4-state Potts chain, with J₁, J₃ and h

Each site of an infinite chain has a colour s, which is a, b, c or d. The energy is the sum over i of w = J₁δ(sᵢ₋₁, sᵢ) + J₃δ(sᵢ₋₃, sᵢ) − hδ(sᵢ, a). Bound the least energy per site, E₀, over all sequences, for (J₁, J₃, h) = (−1, 4, 4), (3, −1, 1), (−4, 4, 1) and (2, −2, 3).

The colours other than a are equivalent, so after each step they are renamed in order of first appearance in the state. A sequence is a walk v → v′ on 15 states, the last three symbols, and w(x) is the cost of appending x. For any function u, u(v′) − u(v) telescopes, so E₀ ≥ min [w + u(v′) − u(v)] over all steps. Any cycle's mean cost is an upper bound, and the best u reaches the minimum mean cycle.

For (−1, 4, 4), no step is cheaper than appending a to baa, so E₀ ≥ −1 − 4 = −5. Howard's policy iteration chooses one step p from each state, at first the cheapest. It keeps the best cycle, reroutes the states that miss it, and solves u(v) = w − (cycle mean) + u(v′) along p. The next round takes the steps of least w + u(v′). The table gives each round's p, after rerouting, and its u.

v | w(a) | w(b) | w(c) | w(d) | p₁ | u₁ | p₂ | u₂ | p₃ | u₃ | p₄ | u₄ | p₅ | u₅
aaa | −1 | 0 | 0 | 0 | a | 0 | b | 11/5 | b | 0 | b | 0 | b | 0
aab | 0 | −1 | 0 | 0 | b | −11 | b | 0 | b | −8/3 | b | −8/3 | b | −8/3
aba | −1 | 0 | 0 | 0 | a | −4 | b | 16/5 | c | 0 | a | −2/3 | a | −2/3
abb | 0 | −1 | 0 | 0 | b | −11 | b | −6/5 | b | −13/3 | b | −13/3 | b | −13/3
abc | 0 | 0 | −1 | 0 | c | −11 | c | −6/5 | c | −13/3 | c | −13/3 | c | −13/3
baa | −5 | 4 | 0 | 0 | a | −4 | c | 11/5 | a | −7/3 | a | −7/3 | a | −7/3
bab | −4 | 3 | 0 | 0 | a | −7 | c | 1 | c | −5/3 | c | −5/3 | a | −2
bac | −4 | 4 | −1 | 0 | a | −7 | c | 0 | c | −8/3 | c | −8/3 | c | −8/3
bba | −5 | 4 | 0 | 0 | a | −8 | a | −3/5 | a | −14/3 | a | −14/3 | a | −14/3
bbb | −4 | 3 | 0 | 0 | a | −11 | a | −12/5 | a | −6 | a | −6 | a | −6
bbc | −4 | 4 | −1 | 0 | a | −11 | a | −12/5 | a | −6 | a | −6 | a | −6
bca | −5 | 4 | 0 | 0 | a | −8 | a | −3/5 | a | −14/3 | a | −14/3 | a | −14/3
bcb | −4 | 3 | 0 | 0 | a | −11 | a | −12/5 | a | −6 | a | −6 | a | −6
bcc | −4 | 4 | −1 | 0 | a | −11 | a | −12/5 | a | −6 | a | −6 | a | −6
bcd | −4 | 4 | 0 | −1 | a | −11 | a | −12/5 | a | −6 | a | −6 | a | −6

Gaps are relative to the full range of the energy per site, from the minimum to the maximum mean cycle, 20/3.
Round 1: repeating (a) gives E₀ ≤ −1. A worst step, aaa → aab, gives E₀ ≥ −11, a gap of 150%.
Round 2: repeating (aabbbaaccc) gives E₀ ≤ −11/5. The worst step, baa → aaa, gives E₀ ≥ −5 + 11/5 − 11/5 = −5, a gap of 42%.
Round 3: repeating (aaabbb) gives E₀ ≤ −8/3. The worst step, aba → baa, gives E₀ ≥ −1 − 7/3 = −10/3, a gap of 10%.
Round 4: repeating (aaabbb) gives E₀ ≤ −8/3. The worst step, bab → aba, gives E₀ ≥ −4 − 2/3 + 5/3 = −3, a gap of 5.0%.
Round 5: repeating (aaabbb) gives E₀ ≤ −8/3. Take u = u₅. Then no excess Δ = w + u(v′) − u(v) + 8/3 is negative:

v | u | Δ(a) | Δ(b) | Δ(c) | Δ(d)
aaa | 0 | 5/3 | 0 | 0 | 0
aab | −8/3 | 14/3 | 0 | 1 | 1
aba | −2/3 | 0 | 4/3 | 2/3 | 2/3
abb | −13/3 | 7/3 | 0 | 1 | 1
abc | −13/3 | 7/3 | 1 | 0 | 1
baa | −7/3 | 0 | 19/3 | 7/3 | 7/3
bab | −2 | 0 | 10/3 | 1/3 | 1/3
bac | −8/3 | 2/3 | 5 | 0 | 1
bba | −14/3 | 0 | 28/3 | 14/3 | 14/3
bbb | −6 | 0 | 17/3 | 8/3 | 8/3
bbc | −6 | 0 | 20/3 | 5/3 | 8/3
bca | −14/3 | 0 | 26/3 | 16/3 | 14/3
bcb | −6 | 0 | 17/3 | 8/3 | 8/3
bcc | −6 | 0 | 20/3 | 5/3 | 8/3
bcd | −6 | 0 | 20/3 | 8/3 | 5/3

Δ vanishes along bbb → bba → baa → aaa → aab → abb → bbb, which repeats (aaabbb), so E₀ = (4J₁ − 3h)/6 = −8/3. In all, 8 steps on 6 states lie on such cycles. The largest eigenvalue of their adjacency matrix is the root 1.2009 of x⁶ − 3, whose logarithm, 0.183, is the residual entropy per site. Now vary h alone. As E₀ is concave, certificates at the crossings and limits (not shown) prove the whole table.

a ground state | E₀ | range
(bbbccc) | −2/3 | h ≤ 0
(aaabbb) | (−4 − 3h)/6 | 0 ≤ h ≤ 22/3
(a) | 3 − h | h ≥ 22/3

For (3, −1, 1), no step is cheaper than appending a to aab, so E₀ ≥ −1 − 1 = −2.

v | w(a) | w(b) | w(c) | w(d) | p₁ | u₁ | p₂ | u₂ | p₃ | u₃ | p₄ | u₄
aaa | 1 | 0 | 0 | 0 | b | −1 | b | 8/3 | b | 8/3 | b | 7/3
aab | −2 | 3 | 0 | 0 | a | −3/2 | c | 4/3 | c | 4/3 | a | 1
aba | 1 | 0 | 0 | 0 | b | 0 | a | 4 | c | 5/3 | c | 5/3
abb | −2 | 3 | 0 | 0 | a | −5/2 | a | 1 | a | 1 | a | 1
abc | −2 | 0 | 3 | 0 | a | −5/2 | a | 0 | a | 0 | a | 0
baa | 2 | −1 | 0 | 0 | b | −2 | b | 5/3 | b | 5/3 | b | 4/3
bab | −1 | 2 | 0 | 0 | a | −1/2 | c | 4/3 | c | 4/3 | c | 4/3
bac | −1 | −1 | 3 | 0 | a | −1/2 | b | 1/3 | b | 1/3 | b | 1/3
bba | 2 | −1 | 0 | 0 | b | −1 | b | 5/3 | b | 5/3 | b | 5/3
bbb | −1 | 2 | 0 | 0 | a | −3/2 | a | 2 | a | 2 | a | 2
bbc | −1 | −1 | 3 | 0 | a | −3/2 | b | 4/3 | a | 1 | a | 1
bca | 2 | −1 | 0 | 0 | b | −1 | b | 2/3 | b | 2/3 | b | 2/3
bcb | −1 | 2 | 0 | 0 | a | −3/2 | a | 1 | a | 1 | a | 1
bcc | −1 | −1 | 3 | 0 | a | −3/2 | b | 5/3 | b | 4/3 | b | 4/3
bcd | −1 | −1 | 0 | 3 | a | −3/2 | a | 1 | a | 1 | a | 1

Gaps are relative to the full range, 10/3.
Round 1: repeating (ab) gives E₀ ≤ −1/2. The worst step, bac → abc, gives E₀ ≥ −1 − 5/2 + 1/2 = −3, a gap of 75%.
Round 2: repeating (abc) gives E₀ ≤ −4/3. A worst step, aba → bac, gives E₀ ≥ 1/3 − 4 = −11/3, a gap of 70%.
Round 3: repeating (abc) gives E₀ ≤ −4/3. The worst step, aab → aba, gives E₀ ≥ −2 + 5/3 − 4/3 = −5/3, a gap of 10%.
Round 4: repeating (abc) gives E₀ ≤ −4/3. Take u = u₄. Then no excess Δ = w + u(v′) − u(v) + 4/3 is negative:

v | u | Δ(a) | Δ(b) | Δ(c) | Δ(d)
aaa | 7/3 | 7/3 | 0 | 0 | 0
aab | 1 | 0 | 13/3 | 1/3 | 1/3
aba | 5/3 | 2 | 1 | 0 | 0
abb | 1 | 0 | 16/3 | 4/3 | 4/3
abc | 0 | 0 | 7/3 | 17/3 | 7/3
baa | 4/3 | 13/3 | 0 | 1 | 1
bab | 4/3 | 2/3 | 3 | 0 | 0
bac | 1/3 | 5/3 | 0 | 5 | 1
bba | 5/3 | 3 | 0 | 0 | 0
bbb | 2 | 0 | 10/3 | 1/3 | 1/3
bbc | 1 | 0 | 1/3 | 14/3 | 4/3
bca | 2/3 | 4 | 0 | 2 | 1
bcb | 1 | 0 | 11/3 | 4/3 | 4/3
bcc | 4/3 | 2/3 | 0 | 5 | 1
bcd | 1 | 0 | 1/3 | 4/3 | 14/3

Δ vanishes along abc → bca → bac → abc, which repeats (abc), so E₀ = (3J₃ − h)/3 = −4/3. No other cycle ties. Now vary h alone.

a ground state | E₀ | range
(bcd) | −1 | h ≤ 0
(abc) | (−3 − h)/3 | 0 ≤ h ≤ 3
(aab) | −2h/3 | 3 ≤ h ≤ 6
(a) | 2 − h | h ≥ 6

For (−4, 4, 1), no step is cheaper than appending a to baa, so E₀ ≥ −4 − 1 = −5.

v | w(a) | w(b) | w(c) | w(d) | p₁ | u₁ | p₂ | u₂ | p₃ | u₃ | p₄ | u₄ | p₅ | u₅
aaa | −1 | 0 | 0 | 0 | a | 0 | b | 2 | b | 0 | b | 0 | b | 0
aab | 3 | −4 | 0 | 0 | b | −14 | b | 0 | b | −8/3 | b | −19/6 | b | −19/6
aba | −1 | 0 | 0 | 0 | a | −4 | c | 2 | c | 0 | a | 1/3 | c | 0
abb | 3 | −4 | 0 | 0 | b | −11 | c | 2 | b | −4/3 | b | −7/3 | b | −7/3
abc | 3 | 0 | −4 | 0 | c | −14 | c | 0 | c | −8/3 | c | −7/3 | c | −19/6
baa | −5 | 4 | 0 | 0 | a | −4 | c | 2 | a | −7/3 | a | −11/6 | a | −11/6
bab | −1 | 0 | 0 | 0 | a | −4 | c | 2 | c | 0 | c | 5/6 | c | 0
bac | −1 | 4 | −4 | 0 | c | −14 | c | 0 | c | −8/3 | c | −19/6 | c | −19/6
bba | −5 | 4 | 0 | 0 | a | −8 | c | 2 | a | −14/3 | a | −11/3 | a | −11/3
bbb | −1 | 0 | 0 | 0 | a | −8 | c | 2 | c | 0 | a | −3/2 | a | −3/2
bbc | −1 | 4 | −4 | 0 | c | −14 | c | 0 | c | −8/3 | a | −3/2 | c | −19/6
bca | −5 | 4 | 0 | 0 | a | −8 | d | 2 | a | −14/3 | a | −11/3 | a | −11/3
bcb | −1 | 0 | 0 | 0 | a | −8 | d | 2 | d | 0 | a | −3/2 | a | −3/2
bcc | −1 | 4 | −4 | 0 | c | −11 | d | 2 | c | −4/3 | a | −3/2 | c | −7/3
bcd | −1 | 4 | 0 | −4 | d | −14 | d | 0 | d | −8/3 | a | −3/2 | d | −19/6

Gaps are relative to the full range, 43/6.
Round 1: repeating (a) gives E₀ ≤ −1. A worst step, aaa → aab, gives E₀ ≥ −14, a gap of 181%.
Round 2: repeating (bbccdd) gives E₀ ≤ −2. A worst step, baa → aaa, gives E₀ ≥ −5 + 2 − 2 = −5, a gap of 42%.
Round 3: repeating (bbbccc) gives E₀ ≤ −8/3. A worst step, bbb → bba, gives E₀ ≥ −1 − 14/3 = −17/3, a gap of 42%.
Round 4: repeating (aaabbb) gives E₀ ≤ −19/6. A worst step, bbc → bcc, gives E₀ ≥ −4 − 3/2 + 3/2 = −4, a gap of 12%.
Round 5: repeating (aaabbb) gives E₀ ≤ −19/6. Take u = u₅. Then no excess Δ = w + u(v′) − u(v) + 19/6 is negative:

v | u | Δ(a) | Δ(b) | Δ(c) | Δ(d)
aaa | 0 | 13/6 | 0 | 0 | 0
aab | −19/6 | 28/3 | 0 | 19/6 | 19/6
aba | 0 | 1/3 | 19/6 | 0 | 0
abb | −7/3 | 29/6 | 0 | 7/3 | 7/3
abc | −19/6 | 17/3 | 29/6 | 0 | 19/6
baa | −11/6 | 0 | 35/6 | 11/6 | 11/6
bab | 0 | 13/6 | 5/6 | 0 | 0
bac | −19/6 | 16/3 | 43/6 | 0 | 19/6
bba | −11/3 | 0 | 65/6 | 11/3 | 11/3
bbb | −3/2 | 0 | 19/6 | 3/2 | 3/2
bbc | −19/6 | 5/3 | 53/6 | 0 | 19/6
bca | −11/3 | 0 | 23/3 | 41/6 | 11/3
bcb | −3/2 | 0 | 7/3 | 19/6 | 3/2
bcc | −7/3 | 5/6 | 19/3 | 0 | 7/3
bcd | −19/6 | 5/3 | 43/6 | 29/6 | 0

Δ vanishes along bbb → bba → baa → aaa → aab → abb → bbb, which repeats (aaabbb), so E₀ = (4J₁ − 3h)/6 = −19/6. In all, 8 steps on 6 states lie on such cycles. The largest eigenvalue of their adjacency matrix is the root 1.2009 of x⁶ − 3, whose logarithm, 0.183, is the residual entropy per site. Now vary h alone.

a ground state | E₀ | range
(bbbccc) | −8/3 | h ≤ 0
(aaabbb) | (−16 − 3h)/6 | 0 ≤ h ≤ 16/3
(a) | −h | h ≥ 16/3

For (2, −2, 3), no step is cheaper than appending a to aab, so E₀ ≥ −2 − 3 = −5.

v | w(a) | w(b) | w(c) | w(d) | p₁ | u₁
aaa | −3 | 0 | 0 | 0 | b | 10/3
aab | −5 | 2 | 0 | 0 | a | 0
aba | −3 | 0 | 0 | 0 | a | 5/3
abb | −5 | 2 | 0 | 0 | a | 5/3
abc | −5 | 0 | 2 | 0 | a | 5/3
baa | −1 | −2 | 0 | 0 | b | 4/3
bab | −3 | 0 | 0 | 0 | a | 2
bac | −3 | −2 | 2 | 0 | a | 2
bba | −1 | −2 | 0 | 0 | b | 10/3
bbb | −3 | 0 | 0 | 0 | a | 11/3
bbc | −3 | −2 | 2 | 0 | a | 11/3
bca | −1 | −2 | 0 | 0 | b | 10/3
bcb | −3 | 0 | 0 | 0 | a | 11/3
bcc | −3 | −2 | 2 | 0 | a | 11/3
bcd | −3 | −2 | 0 | 2 | a | 11/3

Round 1: repeating (aab) gives E₀ ≤ −10/3. Take u = u₁. Then no excess Δ = w + u(v′) − u(v) + 10/3 is negative:

v | u | Δ(a) | Δ(b) | Δ(c) | Δ(d)
aaa | 10/3 | 1/3 | 0 | 0 | 0
aab | 0 | 0 | 7 | 5 | 5
aba | 5/3 | 0 | 11/3 | 11/3 | 11/3
abb | 5/3 | 0 | 22/3 | 16/3 | 16/3
abc | 5/3 | 0 | 16/3 | 22/3 | 16/3
baa | 4/3 | 13/3 | 0 | 2 | 2
bab | 2 | 0 | 3 | 3 | 3
bac | 2 | 0 | 1 | 5 | 3
bba | 10/3 | 1/3 | 0 | 2 | 2
bbb | 11/3 | 0 | 10/3 | 10/3 | 10/3
bbc | 11/3 | 0 | 4/3 | 16/3 | 10/3
bca | 10/3 | 1/3 | 0 | 2 | 2
bcb | 11/3 | 0 | 10/3 | 10/3 | 10/3
bcc | 11/3 | 0 | 4/3 | 16/3 | 10/3
bcd | 11/3 | 0 | 4/3 | 10/3 | 16/3

Δ vanishes along aab → aba → baa → aab, which repeats (aab), so E₀ = (J₁ + 3J₃ − 2h)/3 = −10/3. No other cycle ties. Now vary h alone.

a ground state | E₀ | range
(bcd) | −2 | h ≤ 0
(abc) | (−6 − h)/3 | 0 ≤ h ≤ 2
(aab) | (−4 − 2h)/3 | 2 ≤ h ≤ 4
(a) | −h | h ≥ 4